Bound states of a network with nine attractive vertices and two leads

The wires are AB, BC, CD, DE, EJ, FI, LM, LN of length 1; GM, IK of length 2; AK, DF, DG, FH, IJ, IL, MN of length 3. Half-infinite leads start at E and H. A continuous ψ has the energy ∫ψ′² + Σαψ(vertex)², with α = −1 at A, B, C, D, F, G, H, J and K; α = 0 at E, L and M; α = 2 at I and N. Count the levels λ = −κ² below the continuum, and bound them.

Bounds on λ and κ are rounded outwards (lower ones down, upper ones up), and for the supersolution κ coth κℓ is rounded down and κ/sinh κℓ up. Percentages and factors come from the printed bounds, and are rounded up.

For given vertex values, named after the vertices, the least energy is approached with ψ linear on the wires and nearly constant on the leads:

A²/3 + B² + C² + 5D²/3 + 2E² + 2F²/3 − G²/6 − 2H²/3 + 25I²/6 + J²/3 − K²/6 + 7L²/3 + 11M²/6 + 10N²/3 − 2AB − 2AK/3 − 2BC − 2CD − 2DE − 2DF/3 − 2DG/3 − 2EJ − 2FH/3 − 2FI − GM − 2IJ/3 − IK − 2IL/3 − 2LM − 2LN − 2MN/3
= −(2/3)(H + F/2)² + (1/3)(A − 3B − K)² − 2(B + C/2 + K/2)² + (3/2)(C − 2D/3 + K/3)² + 2(E − D/2 − J/2)² + (5/6)(F − 2D/5 − 6I/5)² − (1/6)(G + 2D + 3M)² − (1/6)(J + 3D + 2I)² − (1/6)(K − 2D + 3I)² + (16/5)(D − I/8 + 5M/16)² + (61/12)(I − 4L/61 + 3M/122)² + (141/61)(L − 121M/282 − 61N/141)² + (731/282)(M − 5N/17)² + (91/34)N².

With five negative squares, there are exactly five negative levels.

Cutting every wire at its midpoint lowers all levels, and forcing ψ = 0 at a vertex's neighbours raises the lowest. Either way, each attractive vertex is left at the centre of a star, whose κ solves one equation.

vertex | cut star | pinned star
A, J | κ[tanh(κ/2) + tanh(3κ/2)] = 1, κ ≤ 0.816 | unbound: Σ1/ℓ = 4/3 ≥ 1
B, C | κ[2 tanh(κ/2)] = 1, κ ≤ 1.044 | unbound: Σ1/ℓ = 2 ≥ 1
D | κ[2 tanh(κ/2) + 2 tanh(3κ/2)] = 1, κ ≤ 0.538 | unbound: Σ1/ℓ = 8/3 ≥ 1
F | κ[tanh(κ/2) + 2 tanh(3κ/2)] = 1, κ ≤ 0.589 | unbound: Σ1/ℓ = 5/3 ≥ 1
G, K | κ[tanh(κ) + tanh(3κ/2)] = 1, κ ≤ 0.714 | κ[coth(2κ) + coth(3κ)] = 1, κ ≥ 0.323
H | κ[1 + tanh(3κ/2)] = 1, κ ≤ 0.587 | κ[1 + coth(3κ)] = 1, κ ≥ 0.47

So −1.09 ≤ λ₁ ≤ −0.220.

For given vertex values, the least energy plus κ²∫ψ² is a quadratic form. Its matrix Q has the diagonal α + κ×(leads) + Σκ coth κℓ and the off-diagonals −κ/sinh κℓ. At κ = 0.85, (κ coth κℓ, κ/sinh κℓ) is (1.229, 0.890) for ℓ = 1; (0.908, 0.322) for ℓ = 2; (0.860, 0.134) for ℓ = 3. Rounded down and applied to (42, 50, 39, 13, 5, 2, 3, 1, 1, 5, 8, 1, 1, 1), Q gives

A: 1.089×42 − 0.890×50 − 0.134×8 = 0.166
B: 1.458×50 − 0.890×(42 + 39) = 0.81
C: 1.458×39 − 0.890×(50 + 13) = 0.792
D: 3.178×13 − 0.890×(39 + 5) − 0.134×(2 + 3) = 1.484
E: 3.308×5 − 0.890×(13 + 5) = 0.52
F: 1.949×2 − 0.134×(13 + 1) − 0.890×1 = 1.132
G: 0.768×3 − 0.134×13 − 0.322×1 = 0.24
H: 0.710×1 − 0.134×2 = 0.442
I: 5.857×1 − 0.890×2 − 0.134×(5 + 1) − 0.322×8 = 0.697
J: 1.089×5 − 0.890×5 − 0.134×1 = 0.861
K: 0.768×8 − 0.134×42 − 0.322×1 = 0.194
L: 3.318×1 − 0.134×1 − 0.890×(1 + 1) = 1.404
M: 2.997×1 − 0.322×3 − 0.890×1 − 0.134×1 = 1.007
N: 4.089×1 − 0.890×1 − 0.134×1 = 3.065

Such a positive vector with no negative row (a supersolution) makes Q positive semidefinite, so λ₁ ≥ −0.7225. In general Q has one negative pivot for each level below −κ². Take the pivots from A to N.

At κ = 0.838 they are 1.07, 0.706, 0.321, 0.669, 2.10, 1.88, 0.703, 0.677, 5.39, 0.676, 0.117, 3.29, 2.53, 3.77, and at 0.837 the negative one is K's −0.0087, so −0.7023 ≤ λ₁ ≤ −0.7005.
At κ = 0.505 they are 0.640, −0.269, 4.58, 2.08, 2.23, 1.16, 0.184, 0.014, 1.47, 0.083, 0.139, 2.61, 0.293, 1.82, and at 0.504 the negative ones are B's −0.27 and K's −0.42, so −0.2551 ≤ λ₂ ≤ −0.2540.
At κ = 0.477 they are 0.610, −0.372, 3.64, 1.96, 2.15, 1.11, 0.141, −0.041, 5.03, 0.150, 0.097, 2.67, 0.128, 0.613, and at 0.476 the negative ones are B's −0.38, H's −0.043 and N's −1.2, so −0.22753 ≤ λ₃ ≤ −0.22657.
At κ = 0.386 they are 0.520, −0.733, 2.40, 1.64, 1.90, 0.933, 0.0051, −0.275, 3.68, −1.33, 0.045, 2.51, 0.168, 0.275, and at 0.385 the negative ones are B's −0.74, H's −0.30, J's −1.8 and N's −1.5, so −0.14900 ≤ λ₄ ≤ −0.14822.
At κ = 0.353 they are 0.491, −0.873, 2.18, 1.54, 1.81, 0.873, −0.043, −0.275, 3.83, 0.187, −0.022, 2.60, 0.117, 0.756, and at 0.352 the negative ones are B's −0.88, G's −0.044, H's −0.28, K's −0.023 and M's −0.032, so −0.12461 ≤ λ₅ ≤ −0.12390.

Against those upper bounds, κ² of the deepest cut stars overstates the binding energies by at most 56%, a factor of 4.3, a factor of 3.0, a factor of 4.5 and a factor of 4.2, and the supersolution, with κ set just above the numerical ground state's, overstates the first by at most 3.2%.